The ground-state spin of Ni₆Cr₄ as a 10-site fragment of the triangular lattice

Sites 1, 5, 6, 10 are Cr³⁺ (s = 3/2); sites 2, 3, 4, 7, 8, 9 are Ni²⁺ (s = 1). H = Σ J Sᵢ·Sⱼ over 13 bonds (model values, cm⁻¹):
J = 20 on 5–6
J = 12 on 1–2, 1–3, 4–5, 4–6, 5–7, 6–7, 8–10, 9–10
J = 8 on 2–3, 3–4, 7–8, 8–9
Without diagonalizing, which total spin from 0 to 12 has the least energy E(S)? M is the total Sᶻ.

Bounds are rounded outwards (lower ones down, upper ones up). Differences and the percentage come from the printed bounds.

Lieb–Mattis fails on the loop 1–2–3–1, with its 3 antiferromagnetic bonds. A best collinear state turns 2, 3, 5, 8, 9 down and frustrates 2–3, 4–6, 6–7, 8–9, for an energy −221 + 2×52 = −117 and |M| = 1. Others tie with it at |M| = 0. A matrix-product state certifies E(0) ≤ −201.22. Any sector with a lower bound above that is out.

Split H − 19M into solvable pieces, whose minima add up to a lower bound. S(A) sums the spins on the sites A, and a ⊗ b → c gives the sizes of two spins and of their sum. M′ is a piece's own M:
  3 S₁·S₂ − 5M′ is least at 3/2 ⊗ 1 → 3/2: 3×(−1) − 5×(3/2) = −10.5; likewise S₉·S₁₀
  5 S₃·S₄ − 5M′ is least at 1 ⊗ 1 → 0: 5×(−2) − 5×0 = −10; likewise S₇·S₈
  S₁·S(2,3) − 2M′ is least at 3/2 ⊗ 2 → 3/2: −3 − 2×(3/2) = −6; likewise S₁₀·S(8,9)
  3 S₃·S(1,4) is least at 1 ⊗ 5/2 → 3/2: 3×(−3.5) = −10.5; likewise S₈·S(7,10)
  2 S₅·S(4,7) − 3M′ is least at 3/2 ⊗ 2 → 1/2: 2×(−4.5) − 3×(1/2) = −10.5; likewise S₆·S(4,7)
  4 S(1,2,3)² − 12M′ is least at spin 1/2: 4×0.75 − 12×(1/2) = −3; likewise S(8,9,10)²
  5 S(4,5,6)² − 8M′ is least at spin 0: 5×0 − 8×0 = 0; likewise S(5,6,7)²
Bonds in several pieces get their full J: 8 + 3 + 1 = 12 on 1–2, 1–3; 5 + 3 = 8 on 3–4; 10 + 2 = 12 on 4–5; 2×10 = 20 on 5–6 (and bonds equivalent by symmetry). The pieces' fields total 12 + 5 + 2 = 19 on 1, 2, 3, 8, 9, 10; 8 + 5 + 2×3 = 19 on 4, 7; 2×8 + 3 = 19 on 5, 6. Subtract the squares' s(s+1) terms, 157. The sum is −2×10.5 − 2×10 − 2×6 − 2×10.5 − 2×10.5 − 2×3 − 157 = −258, so at M = S, E(S) ≥ −258 + 19S. That reaches −201.22 at S ≈ 2.99, and excludes S ≥ 3.

A moment bound minimizes ⟨H⟩ requiring only ⟨O†O⟩ ≥ 0 for spin polynomials O of a given degree (at degree 3, scalars and vectors on connected sites), and that S² acts as S(S+1) in the moments used. Optimality adds two facts about a sector's lowest state: ⟨[H, Sᵢ·Sⱼ×Sₖ]⟩ = 0, and ⟨[O, [H, O]]⟩ ≥ 0 for O = Σ c Sᵢ·Sⱼ. Certified bounds on E(S) (costs are for S = 0), with a dash where one wasn't run:
S | multiplets | degree 1 (21 moments, <0.1 s) ≥ | degree 2 (408, 0.2 s) ≥ | + optimality (408, 0.3 s) ≥ | + degree 3 (940, 1 s) ≥ | trial ≤
0 | 1220 | −234.55 | −201.92 | −201.64 | −201.25 | −201.22
1 | 3321 | −232.81 | −198.31 | −197.99 | −196.23 | −195.21
2 | 4551 | −225.56 | −189.71 | – | – | –
3 | 4733 | −213.91 | −175.71 | – | – | –
The spins not listed are already excluded.

Degree 1 removes none; degree 2 removes S = 1 and 2. E(0) is enclosed to 0.03 cm⁻¹ (0.015% of 201.22). So the ground state has S = 0. The lowest level of another spin lies between −196.23 + 201.22 = 4.99 and −195.21 + 201.25 = 6.04 cm⁻¹ higher.

Uncertified, symmetrized ⟨Sᵢ·Sⱼ⟩ at S = 0 in the last relaxation (trial state in brackets), for one bond of each symmetry class: −2.46 (−2.46) on 1–2, −1.87 (−1.87) on 1–3, 0.85 (0.85) on 2–3, −1.33 (−1.33) on 3–4, −0.72 (−0.72) on 4–5, −2.75 (−2.75) on 5–6.